Raising a lower bound with T1 and T2 operators, a few at a time: 5 electrons in 5 orbitals of the aminoxyl radical with its N–H3 and N–H4 bonds stretched to 1.40 Å

The aminoxyl radical (H₂NO, SMILES N[O]), with its N–H3 and N–H4 bonds stretched from 1.02 to 1.40 Å. Bond lengths in Å: N–O 1.28. We keep 5 electrons in 5 localized ROHF/6-31G* orbitals of the doublet, and freeze the other 12. Filled in the mean field: 1 = π(N–O), 2 = σ(H3–N–H4). Half filled: 3 = π*(N–O). Empty: 4 = σ*(N–H3), 5 = σ*(N–H4).

Let a_p and b_p remove an up and a down electron from orbital p, and E_pq = a_p†a_q + b_p†b_q. Then H = Σ h_pq E_pq + ½ Σ (pq|rs) (E_pq E_rs − δ_qr E_ps) is defined by these rounded integrals, with h_pq = h_qp and (pq|rs) = (qp|rs) = (rs|pq). Any others are set to zero. That can drop small repulsion integrals, apart from their mean field, which we add to h. With that and the rounding, this H is only a model of the active space. Energies are in millihartree.
h11 = −2348, h22 = −2179, h33 = −1957, h44 = −1729, h55 = −1729, h13 = −85, h14 = 129, h15 = 129, h24 = −286, h25 = 286, h34 = 34, h35 = 34, h45 = 49
(11|11) = 537, (11|22) = 420, (11|33) = 497, (11|44) = 421, (11|55) = 421, (22|22) = 480, (22|33) = 344, (22|44) = 465, (22|55) = 465, (33|33) = 603, (33|44) = 349, (33|55) = 349, (44|44) = 589, (44|55) = 358, (55|55) = 589
(12|12) = 26, (13|13) = 143, (14|14) = 29, (15|15) = 29, (23|23) = 8, (24|24) = 111, (25|25) = 111, (34|34) = 13, (35|35) = 13, (45|45) = 22
(11|13) = 32, (11|14) = −48, (11|15) = −48, (11|24) = 87, (11|25) = −87, (11|34) = −24, (11|35) = −24, (11|45) = −34, (22|13) = 81, (22|14) = −20, (22|15) = −20, (22|24) = 45, (22|25) = −45, (22|45) = −19, (33|13) = −97, (33|14) = −21, (33|15) = −21, (33|24) = 68, (33|25) = −68, (33|34) = −25, (33|35) = −25, (33|45) = −36, (44|12) = −40, (44|13) = 79, (44|14) = −11, (44|15) = −34, (44|23) = −15, (44|24) = −19, (44|25) = −98, (44|34) = 12, (44|35) = −11, (44|45) = −15, (55|12) = 40, (55|13) = 79, (55|14) = −34, (55|15) = −11, (55|23) = 15, (55|24) = 98, (55|25) = 19, (55|34) = −11, (55|35) = 12, (55|45) = −15
(12|23) = 12, (12|24) = 17, (12|25) = 17, (13|14) = −22, (13|15) = −22, (13|24) = 23, (13|25) = −23, (13|34) = 7, (13|35) = 7, (14|15) = 11, (14|24) = −37, (14|25) = 12, (14|34) = 14, (14|35) = 4, (14|45) = 5, (15|24) = −12, (15|25) = 37, (15|34) = 4, (15|35) = 14, (15|45) = 5, (23|24) = 9, (23|25) = 9, (24|25) = −20, (24|34) = −17, (24|45) = −30, (25|35) = 17, (25|45) = 30

E₀ is the lowest energy of this finite-basis H for 5 electrons with total spin 1/2. ⟨H⟩ is linear in the moments γ_pq = ⟨E_pq⟩ and Γ(pq|rs) = ⟨E_pq E_rs⟩ − δ_qr γ_ps, the spin-free one- and two-electron reduced density matrices (RDMs). As H is real, we can take the state to be real, with γ_pq = γ_qp and Γ(pq|rs) = Γ(rs|pq) = Γ(qp|sr). Minimizing ⟨H⟩ over all values of the moments that meet a chosen set of necessary conditions is a semidefinite program, and gives a lower bound (the variational 2-RDM method, or bootstrap).

Our operators are the excitations E_pq, the triplet excitations M_pq = √6 b_p†a_q, the singlet pairs S_pq = b_q a_p + b_p a_q, the triplet pairs T_pq = √6 a_q a_p, the hole pairs S† and T†, and c_p = √2 a_p and c†. The square roots only clear fractions. Averaging a state over all directions of its spin leaves γ and Γ unchanged, so we always do so, for trial states too. Then γ and Γ determine the averages of our operators' products, through ⟨a_p†a_q⟩ = γ_pq/2, ⟨a_p†b_r†b_s a_q⟩ = [2Γ(pq|rs) + Γ(ps|rq)]/6 and ⟨a_p†a_r†a_s a_q⟩ = [Γ(pq|rs) − Γ(ps|rq)]/6, and the same with a and b exchanged.

The N-representability conditions that we impose are:
- Sum rules, two for the number of electrons and one for the total spin: Σ γ_pp = 5, Σ_r Γ(pq|rr) = 4γ_pq and Σ Γ(pq|qp) = −4.
- The square O†O has ⟨O†O⟩ ≥ 0 for every real combination O of the operators in a chosen basis, so that their moment matrix ⟨A†B⟩ is positive semidefinite. It has a block for each type of operator, and the constant 1 counts as type E. Complete blocks give the P (S, T), Q (S†, T†) and G (E, M) conditions.

For a cubic operator O, the three-body terms cancel in the anticommutator {O†, O} = O†O + OO†, which we take as its square. So ⟨{O†, O}⟩ ≥ 0 is one more condition on the same moments (Erdahl). Cubic operators in the basis get blocks of their own, with entries ⟨{A†, B}⟩. The blocks Ec and Ma hold the products E_pq c_r (spin 1/2) and M_pq a_r (spin 3/2), and if complete they give the T2 condition. Sc and Ta hold S_pq c_r (spin 1/2) and T_pq a_r (spin 3/2), and give T1. Not all are independent, as S_pq c_r + S_qr c_p + S_rp c_q = 0. As in the T2′ condition, block Ec can also take linear operators L′ and L″, through ⟨(O + L′)†(O + L′) + (O + L″)(O + L″)†⟩ ≥ 0. We still write this as ⟨{O†, O}⟩, counting L′ and L″ among O's terms and marking them, as in c1′ and c1″.

This H is small enough to diagonalize, so we do that first. To make a trial state, we take the main kets of the exact lowest state, and optimize and round their amplitudes. This trial state, which we don't normalize, gives an upper bound. In its kets, pq creates the singlet pair a_p†b_q† + a_q†b_p†, pp creates a_p†b_p†, and a lone p creates a_p†.
ψ = 500|11 22 3⟩ − 52|11 44 3⟩ − 52|11 55 3⟩ + 48|11 22 4⟩ + 48|11 22 5⟩ − 24|11 44 2⟩ + 24|11 55 2⟩ − 22|12 44 3⟩ + 22|12 55 3⟩ − 21|13 22 4⟩ − 21|13 22 5⟩ − 20|22 33 4⟩ − 20|22 33 5⟩ − 17|22 44 3⟩ − 17|22 55 3⟩ + 12|22 44 1⟩ + 12|22 55 1⟩ + 9|24 33 1⟩ − 9|25 33 1⟩ − 8|22 45 3⟩ − 7|11 44 5⟩ − 7|11 55 4⟩ + 7|44 55 3⟩ + 5|11 33 4⟩ + 5|11 33 5⟩ + 5|22 45 1⟩ + 4|13 44 2⟩ − 4|13 55 2⟩ − 4|14 25 3⟩ + 4|15 24 3⟩ + 4|33 44 2⟩ + 4|33 44 5⟩ − 4|33 55 2⟩ + 4|33 55 4⟩ − 4|44 55 1⟩ + 3|13 44 5⟩ + 3|13 55 4⟩
Its energy is U ≈ −6875.917, and its correlation energy, counted from its first ket, is 41. The orbitals hold 1.97, 1.94, 0.98, 0.05 and 0.05 electrons, each rounded separately. By the gap we mean U minus the lower bound, and by a gain or loss a rise or fall of the lower bound. We also use E₀ to judge our progress and decide when to stop.

We start with every linear and quadratic operator in the basis. The bound is then −6888.89.

At each step we look for single operators or small groups that would rule out the current minimizer, and shortlist them, mainly by cheap estimates that use ψ. We try each candidate by solving again, and keep the one that raises the bound most per operator. Those that we show or work through are picked afterwards: the winner, and a sample that favours large gains and violations. Choices are made before rounding, and ties or very near ties are broken arbitrarily. Gains, losses and computed bounds follow from the rounded gaps, so a very small gain or loss shows as zero. Moments, matrix entries, weights and other diagnostics are each rounded from unrounded values, so they can disagree in the last digits, or show as zero when small. Numbers are computed in floating point unless they are called proved. Proved bounds are rounded outwards, and the windows between them come from the printed numbers, as do percentages. By the minimizer we mean the optimal moments, taken near their analytic centre if they aren't unique.

If a square averages to −v at the minimizer, forcing it up to zero should raise the bound by about kv²/2, where k is its stiffness. A new operator often gains more than that, since it allows other squares too. One extra solve gives the stiffness of every square: 1/k = gᵀ(∇²Φ)⁻¹g, where g is the gradient of that average with respect to the independent moments, and Φ = −μ Σ log det is the interior-point solver's barrier, summed over the blocks and scalar inequalities, at the central path's point with μ = gap/200.

Step 1. The gap is 12.97. We try 23 candidates, and show 7.
The off-diagonal moments that lower the minimizer's energy most, relative to ψ, are Γ(13|22) = −0.08 (−0.03 in ψ; coefficient 162 in ⟨H⟩, counting every term with this moment), Γ(13|13) = −0.06 (−0.02 in ψ; coefficient 143 in ⟨H⟩), Γ(11|34) = 0.30 (0.18 in ψ; coefficient −48 in ⟨H⟩) and Γ(11|35) = 0.30 (0.18 in ψ; coefficient −48 in ⟨H⟩).
add | lowest eigenvector of the enlarged matrix | eigenvalue −v | eigenvector's square in ψ | k | kv²/2 | gain
M21a4, M22a4 | M22a4 − 0.3 M21a4 | −0.010 | 0.023 | 2500 | 0.13 | 0.18
M22a4, M22a5, M52a5 | 0.9 M22a5 − 0.4 M52a5 − 0.3 M22a4 | −0.026 | 0.020 | 1400 | 0.47 | 0.63
S24c5 | S24c5 | −0.022 | 0.0062 | 2200 | 0.53 | 0.75
S25c4 | S25c4 | −0.022 | 0.0062 | 2200 | 0.53 | 0.75
S33c1 | S33c1 | −0.045 | 0.012 | 320 | 0.32 | 0.41
S45c2 | S45c2 | −0.016 | 0.0042 | 790 | 0.10 | 0.23
T24a5 | T24a5 | −0.038 | 0.0006 | 1500 | 1.1 | 1.45
We keep T24a5, which takes three electrons from σ(H3–N–H4), σ*(N–H3) and σ*(N–H4).

The dual solution is a certificate: it writes ⟨H⟩ as the bound plus nonnegative terms, such as weighted squares. A term's slack is its value in ψ, so the slacks add up to the gap and show where the bound, or ψ, falls short. In a tight certificate, an operator's square can therefore have a large weight only if the operator nearly annihilates ψ. A certificate's split into squares isn't unique, so squares that we quote in different places can come from different splits.

Step 2. The gap is 11.52. We try 35 candidates, and show 7.
Slack in each block or other part of the certificate, leaving out any that rounds to zero: E 5.6, M 3.2, S 1.0, S† 1.6, T 0.1.
Gains from some candidates: M21a2 and M23a4 → 0.07; S24c5 → 0.14; S24c5, S25c4 and S45c1 → 0.42; S24c5, S44c1 and S45c2 → 0.47; S25c4 and S55c2 → 0.31; S45c2 → 0.10; T13a4 and T23a4 → 0.09.
A larger group can help where its members can't. So when progress is slow, we may also add many of a block's operators at once, and repeatedly drop those that the certificate needs least. Of the groups along the way that are small enough for one step (never over 14) and keep over 15% of the gain that the pruning starts with, we take the one that gains most per operator. Blocks that are hardly violated or lack fewer than four operators are left out. A dash means that the operators added gain too little to be worth pruning, or that pruning left no such group. In block Ec the pruning starts from only 64 of the missing operators.
block | lowest eigenvalue if complete | missing operators | gain from all | group left by pruning | its gain | per operator
Ec | −0.11 | 135 | 10.95 | E11c1, E11c3, E21c2, E22c1, E24c5, E33c3, E42c4, E42c5, E52c4, E52c5, E53c2, E54c2, c1′, c3′ | 1.89 | 0.14
Ma | −0.074 | 50 | 6.13 | M11a4, M11a5, M12a4, M12a5, M22a4, M22a5, M24a5, M31a4, M31a5, M32a4, M32a5, M42a5, M52a4, M54a5 | 2.00 | 0.14
Sc | −0.10 | 50 | 8.90 | S13c4, S13c5, S22c4, S23c4, S23c5, S33c1, S33c2, S33c4, S33c5, S44c1, S44c2, S55c1, S55c2, S55c4 | 2.36 | 0.17
Ta | −0.042 | 9 | 2.07 | T12a3, T12a4, T12a5, T13a4, T13a5, T23a4, T23a5 | 1.82 | 0.26
We keep T12a3, T12a4, T12a5, T13a4, T13a5, T23a4 and T23a5.

Step 3. The gap is 9.70. We try 31 candidates, and show 7.
Off the diagonal, the energy is lowered most by Γ(13|22) = −0.08 (−0.03 in ψ; coefficient 162 in ⟨H⟩), γ14 = 0.013 (0.034 in ψ; coefficient 258 in ⟨H⟩) and γ15 = 0.013 (0.034 in ψ; coefficient 258 in ⟨H⟩).
For A = M21a2,
⟨{A†, A}⟩ = 3γ22 − Γ(11|22) − 2Γ(12|21) − 3Γ(22|22) = −0.0034
So O = A has ⟨{O†, O}⟩ = −0.0034, against 0.020 in ψ.
Adding M21a2 would give the enlarged matrix the lowest eigenvalue −0.0034, whose eigenvector's square has stiffness 1800, which suggests a gain of 0.01. It gains 0.02.
Other candidates:
add | eigenvector | −v | in ψ | k | kv²/2 | gain
M11a3, M22a3 | 0.7 M11a3 + 0.7 M22a3 | −0.014 | 0.015 | 910 | 0.09 | 0.08
M21a2, M42a5 | M21a2 + 0.1 M42a5 | −0.0060 | 0.019 | 1900 | 0.03 | 0.04
M22a5, M52a5 | 0.9 M22a5 − 0.4 M52a5 | −0.0067 | 0.025 | 840 | 0.02 | 0.02
S33c1 | S33c1 | −0.022 | 0.012 | 280 | 0.07 | 0.05
S45c2 | S45c2 | −0.025 | 0.0042 | 540 | 0.17 | 0.13
T34a5 | 0.5 T13a4 − 0.5 T13a5 − 0.3 T23a4 − 0.05 T34a5 + … | −0.0062 | 0.011 | 5000 | 0.10 | 0.21
We keep T34a5, which takes three electrons from π*(N–O), σ*(N–H3) and σ*(N–H4). The new certificate has T34a5 in the square of T13a4 − T13a5 − 0.69 T23a4 − 0.05 T34a5 + …, with weight 18, and its cross terms with T34a5 supply 1.8 of the coefficient 10 of Γ(14|45) in ⟨H⟩.

Step 4. The gap is 9.49. We try 31 candidates, and show 8.
(a) The minimizer has Γ(45|54) = −0.04 (0.00 in ψ; coefficient 22 in ⟨H⟩) and γ44 = 0.082 (0.053 in ψ). For A = S45c2,
⟨{A†, A}⟩ = 4 − 2γ22 − 2γ44 − 2γ55 + Γ(22|44) + Γ(22|55) + 2Γ(44|55) + 2Γ(45|54) = −0.028
So O = A has ⟨{O†, O}⟩ = −0.028, against 0.0042 in ψ.
Adding S45c2 would give eigenvalue −0.028 and stiffness 530, so we expect 0.21. It gains 0.16.
(b) For A = M21a2,
⟨{A†, A}⟩ = 3γ22 − Γ(11|22) − 2Γ(12|21) − 3Γ(22|22) = −0.0040
So O = A has ⟨{O†, O}⟩ = −0.0040, against 0.020 in ψ.
Adding M21a2 would give eigenvalue −0.0040 and stiffness 1900, so we expect 0.02. It gains 0.02.
(c) The minimizer has Γ(23|32) = −0.923 (−0.956 in ψ; coefficient 8 in ⟨H⟩) and Γ(13|31) = −0.90 (−0.95 in ψ; coefficient 143 in ⟨H⟩). For A = M22a3 and B = M11a3,
⟨{A†, A}⟩ = 3γ22 − 3Γ(22|22) − Γ(22|33) − 2Γ(23|32) = −0.003
⟨{A†, B}⟩ = −Γ(11|22) − 2Γ(12|21) = −0.017, ⟨{B†, B}⟩ = 3γ11 − 3Γ(11|11) − Γ(11|33) − 2Γ(13|31) = 0.003
So O = A + 0.8B has ⟨{O†, O}⟩ = −0.028, against 0.030 in ψ.
Adding M11a3 and M22a3 would give eigenvalue −0.017 and stiffness 810, so we expect 0.12. They gain 0.11, and separately they gain 0.00 and 0.00.
Gains from other candidates: M21a4, M22a3 and M22a4 → 0.09; M22a3 → 0.00; S25c4 and S55c1 → 0.13; S33c1 → 0.05; T14a5 → 0.04.
We keep S45c2, which takes three electrons from σ(H3–N–H4), σ*(N–H3) and σ*(N–H4).

Step 5. The gap is 9.33. We try 69 candidates, and show 4.
Terms with most slack, taking at most one from each block: the square of E13 + 0.98 E11 + 0.84 E22 − 3.57 + … with weight 79 has 1.4; the square of M22 + 0.46 M24 − 0.46 M25 + 0.38 M11 + … with weight 17 has 0.8.
Gains from some candidates: M24a5, M42a4, M42a5, M52a4 and M52a5 → 0.48; S14c2 → 0.05; S15c2 and S35c2 → 0.10; S22c1, S44c1, S45c1 and S55c1 → 0.38.
We again add many operators at once and prune them. In block Ec the pruning starts from only 64 of the missing operators.
block | lowest eigenvalue if complete | missing operators | gain from all | group left by pruning | its gain | per operator
Ec | −0.10 | 135 | 8.76 | E11c1, E11c3, E21c2, E22c1, E24c5, E33c3, E42c4, E42c5, E52c4, E52c5, E54c2, c1′, c3′ | 1.21 | 0.093
Ma | −0.068 | 50 | 4.09 | M11a2, M12a3, M21a3, M22a4, M22a5, M24a5, M42a4, M42a5, M52a4, M52a5 | 0.92 | 0.092
Sc | −0.094 | 49 | 6.72 | S13c4, S13c5, S22c4, S22c5, S23c4, S23c5, S33c1, S33c2, S33c4, S33c5, S44c5, S55c4 | 1.51 | 0.13
We keep S13c4, S13c5, S22c4, S22c5, S23c4, S23c5, S33c1, S33c2, S33c4, S33c5, S44c5 and S55c4.

Step 6. The gap is 7.82. We try 46 candidates, and show 6.
Slack by part: E 2.4, M 1.7, S 1.3, S† 0.6, T† 0.2, Sc 1.1, Ta 0.5.
The minimizer has γ55 = 0.075 (0.053 in ψ) and γ44 = 0.075 (0.053 in ψ). For A = S45c2, B = S15c2, C = S23c5 and D = S44c5,
⟨{A†, A}⟩ = 4 − 2γ22 − 2γ44 − 2γ55 + Γ(22|44) + Γ(22|55) + 2Γ(44|55) + 2Γ(45|54) = 0.0026
⟨{A†, B}⟩ = −2γ14 + Γ(14|22) + 2Γ(14|55) + 2Γ(15|54) = −0.0158, ⟨{B†, B}⟩ = 4 − 2γ11 − 2γ22 − 2γ55 + Γ(11|22) + 2Γ(11|55) + 2Γ(15|51) + Γ(22|55) = 0.039
⟨{A†, C}⟩ = γ34 − Γ(22|34) − Γ(23|42) − Γ(34|55) − Γ(35|54) = 0.005, ⟨{B†, C}⟩ = γ13 − Γ(12|23) − Γ(13|22) − Γ(13|55) − Γ(15|53) = 0.003, ⟨{C†, C}⟩ = 4 − 2γ22 − 2γ33 − 2γ55 + 2Γ(22|33) + Γ(22|55) + 2Γ(23|32) + Γ(33|55) = 0.032
⟨{A†, D}⟩ = 2γ24 − 2Γ(24|44) + 2Γ(25|54) = −0.02, ⟨{B†, D}⟩ = −2Γ(14|24) = −0.18, ⟨{C†, D}⟩ = 4Γ(24|34) = 0.21, ⟨{D†, D}⟩ = 8 − 8γ44 − 4γ55 + 4Γ(44|44) + 4Γ(44|55) = 7.45
So O = A + 0.5B − 0.3C + 0.02D has ⟨{O†, O}⟩ = −0.0084, against 0.010 in ψ.
Adding S15c2 would give eigenvalue −0.010 and stiffness 920, so we expect 0.05. It gains 0.11.
Other candidates:
add | eigenvector | −v | in ψ | k | kv²/2 | gain
M11a3 | M11a3 | −0.023 | 0.031 | 700 | 0.19 | 0.24
S14c5 | 0.6 S14c5 − 0.5 S45c2 − 0.4 S13c5 + 0.3 S13c4 + … | −0.012 | 0.0079 | 2900 | 0.21 | 0.32
S34c1 | 0.7 S34c1 + 0.4 S33c4 − 0.3 S33c1 + 0.3 S33c2 + … | −0.013 | 0.018 | 1100 | 0.09 | 0.15
S34c1, S44c1, S45c1 | 0.7 S34c1 − 0.4 S45c1 + 0.3 S33c4 − 0.3 S33c1 + … | −0.020 | 0.016 | 1100 | 0.22 | 0.31
T14a5 | 0.6 T13a4 − 0.6 T13a5 − 0.3 T23a4 + 0.3 T14a5 + … | −0.0028 | 0.0078 | 3300 | 0.01 | 0.05
We keep S14c5, which takes three electrons from π(N–O), σ*(N–H3) and σ*(N–H4). Since S14c5 takes an electron from the nearly empty σ*(N–H3), and its adjoint puts an electron into the nearly full π(N–O), both nearly annihilate ψ, and its square averages to only 0.018 there. The new certificate has S14c5 in the square of S45c2 − 0.75 S14c5 + 0.73 S13c5 − 0.67 S13c4 + …, with weight 13, and its cross terms with S14c5 supply −29 of the coefficient −48 of Γ(11|34) in ⟨H⟩.

Step 7. The gap is 7.50. We try 45 candidates, and show 9.
(a) The minimizer has γ35 = 0.119 (0.090 in ψ; coefficient 68 in ⟨H⟩) and Γ(23|52) = −0.115 (−0.088 in ψ; coefficient 18 in ⟨H⟩). For A = S25c4, B = S23c4, C = S23c5 and D = S22c3,
⟨{A†, A}⟩ = 4 − 2γ22 − 2γ44 − 2γ55 + Γ(22|44) + 2Γ(22|55) + 2Γ(25|52) + Γ(44|55) = 0.0009
⟨{A†, B}⟩ = −2γ35 + 2Γ(22|35) + 2Γ(23|52) + Γ(35|44) = −0.0101, ⟨{B†, B}⟩ = 4 − 2γ22 − 2γ33 − 2γ44 + 2Γ(22|33) + Γ(22|44) + 2Γ(23|32) + Γ(33|44) = 0.031
⟨{A†, C}⟩ = γ34 − Γ(22|34) − Γ(23|42) + Γ(35|54) = 0.0022, ⟨{B†, C}⟩ = −2γ45 + Γ(22|45) + Γ(33|45) = 0.018, ⟨{C†, C}⟩ = 4 − 2γ22 − 2γ33 − 2γ55 + 2Γ(22|33) + Γ(22|55) + 2Γ(23|32) + Γ(33|55) = 0.032
⟨{A†, D}⟩ = 2Γ(25|34) = 0.02, ⟨{B†, D}⟩ = 2γ24 − 2Γ(22|24) + 2Γ(23|34) = 0.05, ⟨{C†, D}⟩ = 2γ25 − 2Γ(22|25) + 2Γ(23|35) = −0.04, ⟨{D†, D}⟩ = 8 − 8γ22 − 4γ33 + 4Γ(22|22) + 4Γ(22|33) = 3.88
So O = A + 0.5B − 0.3C − 0.01D has ⟨{O†, O}⟩ = −0.0060, against 0.018 in ψ.
Adding S22c3 and S25c4 would give eigenvalue −0.017 and stiffness 1700, so we expect 0.25. They gain 0.45, and separately they gain 0.11 and 0.19.
(b) The minimizer has Γ(13|31) = −0.91 (−0.95 in ψ; coefficient 143 in ⟨H⟩) and γ11 = 1.959 (1.969 in ψ). For A = M11a3,
⟨{A†, A}⟩ = 3γ11 − 3Γ(11|11) − Γ(11|33) − 2Γ(13|31) = −0.022
So O = A has ⟨{O†, O}⟩ = −0.022, against 0.031 in ψ.
Adding M11a3 would give eigenvalue −0.022 and stiffness 710, so we expect 0.17. It gains 0.21.
Gains from other candidates: S11c5 → 0.01; S22c1 → 0.00; S22c3 → 0.11; S25c4 → 0.19; S34c5 → 0.21; S45c1 → 0.13; T14a5 → 0.03.
We keep S22c3 and S25c4.

Step 8. The gap is 7.05. We try 60 candidates, and show 4.
Off the diagonal, the energy is lowered most by Γ(25|25) = −0.229 (−0.199 in ψ; coefficient 111 in ⟨H⟩), Γ(13|22) = −0.046 (−0.026 in ψ; coefficient 162 in ⟨H⟩), Γ(24|24) = −0.227 (−0.199 in ψ; coefficient 111 in ⟨H⟩) and Γ(11|34) = 0.25 (0.18 in ψ; coefficient −48 in ⟨H⟩).
Gains from some candidates: S11c3 → 0.03; S15c4 → 0.21; S45c1 → 0.21; T14a5 → 0.02.
We again add many operators at once and prune them. In block Ec the pruning starts from only 64 of the missing operators.
block | lowest eigenvalue if complete | missing operators | gain from all | group left by pruning | its gain | per operator
Ec | −0.050 | 135 | 6.48 | E11c1, E11c3, E22c4, E22c5, E24c2, E25c2, E33c3, E42c4, E52c5, c1′, c3′, c1″ | 0.79 | 0.066
Ma | −0.039 | 50 | 2.84 | M11a3, M12a4, M21a4, M22a3, M22a4, M22a5, M42a4 | 1.13 | 0.16
Sc | −0.045 | 34 | 4.44 | S22c1, S24c1, S34c1, S35c1, S35c2, S44c1, S44c2, S45c1, S55c1, S55c2 | 2.25 | 0.23
We keep S22c1, S24c1, S34c1, S35c1, S35c2, S44c1, S44c2, S45c1, S55c1 and S55c2.

At steps 3 and 6 we also tried adding many operators at once and pruning them, but got no better small group. With 35 operators added, the bound is −6880.72 and the gap is 4.80. We stop here to keep the program small.

To judge what completing one block would gain, we can add up kv²/2 over the negative eigenvectors that it would have at the last minimizer:
block | lowest eigenvalue | Σ kv²/2 | gain
Ec | −0.035 | 11 | 4.23
Ma | −0.026 | 2.0 | 1.39
Sc | −0.036 | 1.4 | 2.19
Ta | −0.00047 | <0.01 | 0.01
Completing every cubic block would leave a gap of 0.557.

The sum-of-squares certificate for the conditions that we chose, rounded to rational numbers and verified in exact arithmetic, proves E₀ ≥ −6880.72. These are some of its main squares:
weight | operator | slack
20 | S24c1 − 0.58 S44c1 − 0.58 S13c5 − 0.49 S35c2 + … | 0.46
17 | T12a5 + 0.9 T13a5 + 0.5 T23a5 − 0.27 T12a4 + … | 0.10
13 | S13c5 − 0.62 S33c5 − 0.51 S22c4 − 0.41 S23c4 + … | 0.45
12 | T12a4 − T13a4 + 0.66 T23a4 + 0.45 T23a5 + … | 0.13
11 | S45c1 + 0.83 S55c1 + 0.75 S13c4 + 0.73 S44c1 + … | 0.44
8.4 | S35c1 − 0.7 S34c1 − 0.65 S23c4 − 0.62 S22c4 + … | 0.32
Since S35c1 takes an electron from the nearly empty σ*(N–H4), and its adjoint puts an electron into the nearly full π(N–O), both nearly annihilate ψ, and its square averages to only 0.041 there.

With the trial state, we have proved −6880.72 ≤ E₀ ≤ −6875.91, a window of 4.81, or 12% of ψ's correlation energy. Our earlier diagonalization gave E₀ ≈ −6876.18, so the lower bound is off by 4.54 and the upper by 0.27.